Three strictly correlated electrons in a row of two model atoms

On a continuous line, the density ρ is a sum of normalized peaks, with weights 1.5 for exp(−3|x|) and 1.5 for exp(−1.5|x − 4|). Pairs at distance d repel with w = exp(−d/2). V is the least mean repulsion of any plan, a joint distribution of the three positions with density ρ.

Bounds on the repulsion are rounded outwards (lower ones down, upper ones up), but the terms of a sum to the nearest. Gaps come from the printed numbers.

Let N(x) be the mean number to the left of x. For falling, convex w, Seidl's plan is optimal (Colombo, De Pascale and Di Marino): draw t uniformly from (0, 1), and put the electrons where N(x) = t, t + 1 and t + 2. It keeps the count in every interval as steady as whole numbers allow. Here the electrons' territories meet at x = 0.13 and 3.73.

To bound its energy, cut t into K equal slices. Since w is convex, a pair's mean repulsion in a slice is at least w at its mean distance (Jensen), and at most the chord of w there, drawn across all distances that the positions' ranges allow (w at the least, if they are unbounded). For K = 5, with the chords from unrounded positions:
t | ranges of the positions | mean positions | repulsion ≥ | ≤
0 to 0.2 | −∞ to −0.44, 0.13 to 0.30, 3.73 to 3.95 | −0.777, 0.211, 3.848 | 0.6102 + 0.0990 + 0.1623 ≥ 0.871 | 1.038
0.2 to 0.4 | −0.44 to −0.21, 0.30 to 0.66, 3.95 to 4.15 | −0.313, 0.449, 4.048 | 0.6832 + 0.1130 + 0.1654 ≥ 0.961 | 0.971
0.4 to 0.6 | −0.21 to −0.08, 0.66 to 2.66, 4.15 to 4.42 | −0.138, 1.514, 4.275 | 0.4378 + 0.1101 + 0.2515 ≥ 0.799 | 0.903
0.6 to 0.8 | −0.08 to 0.02, 2.66 to 3.39, 4.42 to 4.88 | −0.025, 3.089, 4.624 | 0.2108 + 0.0978 + 0.4642 ≥ 0.772 | 0.799
0.8 to 1 | 0.02 to 0.13, 3.39 to 3.73, 4.88 to ∞ | 0.075, 3.574, 5.548 | 0.1739 + 0.0648 + 0.3727 ≥ 0.611 | 0.831

Averaging over the slices, with the last upper bound standing for V in gap/V:
K | V ≥ | V ≤ | gap/V | time
1 | 0.721 | 2.166 | 177% | 0.01 s
2 | 0.801 | 1.178 | 46% | <0.01 s
5 | 0.8028 | 0.9084 | 13% | 0.01 s
20 | 0.8136 | 0.8279 | 1.8% | 0.04 s
100 | 0.81493 | 0.81663 | 0.21% | 0.2 s
500 | 0.815090 | 0.815313 | 0.027% | 1 s

The dual certificate is the Kantorovich potential u, whose slope at x is the leftward force from the other electrons when one is at x. With u(−∞) = 0, uncertified and from unrounded positions:
x | ρ | N(x) | the others | u′ | u
−1 | 0.11 | 0.038 | 0.2, 3.8 | 0.326 | 0.660
−0.5 | 0.50 | 0.168 | 0.3, 3.9 | 0.395 | 0.841
0 | 2.3 | 0.752 | 3.3, 4.7 | 0.144 | 1.008
0.5 | 0.51 | 1.337 | −0.3, 4.1 | −0.257 | 0.933
1 | 0.12 | 1.471 | −0.2, 4.2 | −0.181 | 0.823
1.5 | 0.051 | 1.509 | −0.1, 4.3 | −0.097 | 0.753
2 | 0.062 | 1.535 | −0.1, 4.3 | −0.017 | 0.725
2.5 | 0.12 | 1.579 | −0.1, 4.4 | 0.058 | 0.735
3 | 0.25 | 1.667 | 0.0, 4.5 | 0.122 | 0.781
3.5 | 0.53 | 1.854 | 0.0, 5.1 | 0.137 | 0.850
4 | 1.1 | 2.250 | −0.4, 0.4 | −0.137 | 0.837
4.5 | 0.53 | 2.646 | −0.1, 2.9 | −0.277 | 0.742
5 | 0.25 | 2.833 | 0.0, 3.5 | −0.273 | 0.601
5.5 | 0.12 | 2.921 | 0.1, 3.6 | −0.228 | 0.475
6 | 0.056 | 2.963 | 0.1, 3.7 | −0.183 | 0.372
6.5 | 0.026 | 2.982 | 0.1, 3.7 | −0.144 | 0.291

Moving the peaks, with their shapes fixed (K = 200):
centres | V ≥ | V ≤
0, 2 | 1.29600 | 1.29698
0, 3 | 1.00324 | 1.00403
0, 6 | 0.62767 | 0.62837
0, 8 | 0.55825 | 0.55907